Certified correlations of the spin-½ XXZ bond-alternating chain

Each cell n ∈ ℤ has spins aₙ and bₙ of length ½ (ħ = 1), and

H = Σₙ [aˣₙbˣₙ + aʸₙbʸₙ + 0.5 aᶻₙbᶻₙ + 0.75 (bˣₙaˣₙ₊₁ + bʸₙaʸₙ₊₁) + 0.375 bᶻₙaᶻₙ₊₁].

Bound the mean of O = bˣₙaˣₙ₊₁ + bʸₙaʸₙ₊₁, averaged over n, in every ground state, and then other correlations.

Bounds are rounded outwards (lower ones down, upper ones up). Widths come from the printed bounds.

The spectrum of O runs from −0.5 to 0.5. A matrix-product state of bond dimension χ = 48 has energy at most U = −0.6869 per cell. A ground state of H is a trial state for H + tΣₙO, so if that operator's energy is at least L(t), then t⟨O⟩ ≥ L(t) − U.

For t = 1, that operator is the sum of the translates of

K = aˣ₁bˣ₁ + aʸ₁bʸ₁ + 0.5 aᶻ₁bᶻ₁ + 1.75 (bˣ₁aˣ₂ + bʸ₁aʸ₂) + 0.375 bᶻ₁aᶻ₂.

The sectors of K begin at −1.1163 for total Sᶻ = ±½ and 0.21875 for ±3/2. So ⟨O⟩ ≥ (−1.117 + 0.6869)/1 ≥ −0.431.

For t = −0.5, take

K = aˣ₁bˣ₁ + aʸ₁bʸ₁ + 0.5 aᶻ₁bᶻ₁ + 0.25 (bˣ₁aˣ₂ + bʸ₁aʸ₂) + 0.375 bᶻ₁aᶻ₂.

The sectors of K begin at −0.6475 for total Sᶻ = ±½ and 0.21875 for ±3/2. So ⟨O⟩ ≤ (−0.648 + 0.6869)/(−0.5) ≤ −0.077.

Averaged over translations, any state's density matrix on the consecutive sites a₁, b₁, a₂, b₂, a₃, b₃, a₄, b₄ (written a₁…b₄) has equal marginals on its first and last six spins. Minimizing the energy over all such matrices, at round values of t picked with hindsight from the optimization below, gives:

t | L(t) | ⟨O⟩
−0.5 | −0.636 | ≤ −0.101
−0.2 | −0.6620 | ≤ −0.124
−0.1 | −0.6765 | ≤ −0.104
0.1 | −0.7164 | ≥ −0.295
0.2 | −0.7423 | ≥ −0.277
0.5 | −0.842 | ≥ −0.311

With t optimized for each side, and shown rounded, the interval closes as follows. Each row rests on separate certificates, which are not printed. Widths are fractions of the operator's spectral range.

best cluster tried of each length, by L(0) | L(0) | best t (lower, upper) | ⟨O⟩ | width | time
a₁b₁a₂ | −0.749 | 1.06, −0.566 | −0.430 to −0.080 | 35% | 0.03 s
a₁…b₂ | −0.749 | 1.06, −0.566 | −0.430 to −0.080 | 35% | 0.05 s
a₁…a₃ | −0.707 | 0.364, −0.33 | −0.340 to −0.108 | 23% | 0.07 s
a₁…b₃ | −0.707 | 0.364, −0.33 | −0.340 to −0.108 | 23% | 0.1 s
a₁…a₄ | −0.6946 | 0.196, −0.21 | −0.277 to −0.124 | 15% | 0.2 s
a₁…b₄ | −0.6946 | 0.196, −0.21 | −0.277 to −0.124 | 15% | 0.7 s

Without any U, a₁…b₄ allows −0.5 to 0.5; with U = −0.437 (χ = 1), −0.5 to 0.171; with U = −0.658 (χ = 2), −0.366 to −0.044.

The same method bounds other means. The last two columns, from the density matrix that gives L(0) and from the trial state, are uncertified.

operator | spectral range | proved on a₁…b₄ | width | at L(0) | trial state
aˣₙbˣₙ + aʸₙbʸₙ | 1 | −0.468 to −0.362 | 11% | −0.423 | −0.443
aᶻₙbᶻₙ | 0.5 | −0.225 to −0.151 | 15% | −0.193 | −0.206
bˣₙaˣₙ₊₁ + bʸₙaʸₙ₊₁ | 1 | −0.277 to −0.124 | 15% | −0.199 | −0.162
bᶻₙaᶻₙ₊₁ | 0.5 | −0.111 to −0.026 | 17% | −0.067 | −0.051
aᶻₙaᶻₙ₊₁ | 0.5 | −0.005 to 0.058 | 13% | 0.026 | 0.024
aˣₙaˣₙ₊₁ + aʸₙaʸₙ₊₁ | 1 | 0.097 to 0.190 | 9.3% | 0.145 | 0.127
aᶻₙbᶻₙ₊₁ | 0.5 | −0.067 to −0.004 | 13% | −0.036 | −0.035
aˣₙbˣₙ₊₁ + aʸₙbʸₙ₊₁ | 1 | −0.196 to −0.099 | 9.7% | −0.149 | −0.135
bᶻₙaᶻₙ₊₂ | 0.5 | −0.060 to 0.021 | 16% | −0.020 | −0.006

These averages over n have consequences. The spins aₙ and bₙ are entangled for at least some n, as −0.362 < −0.25, the limit for separable states. The signs of ⟨aᶻₙaᶻₙ₊₁⟩ and ⟨bᶻₙaᶻₙ₊₂⟩ stay open.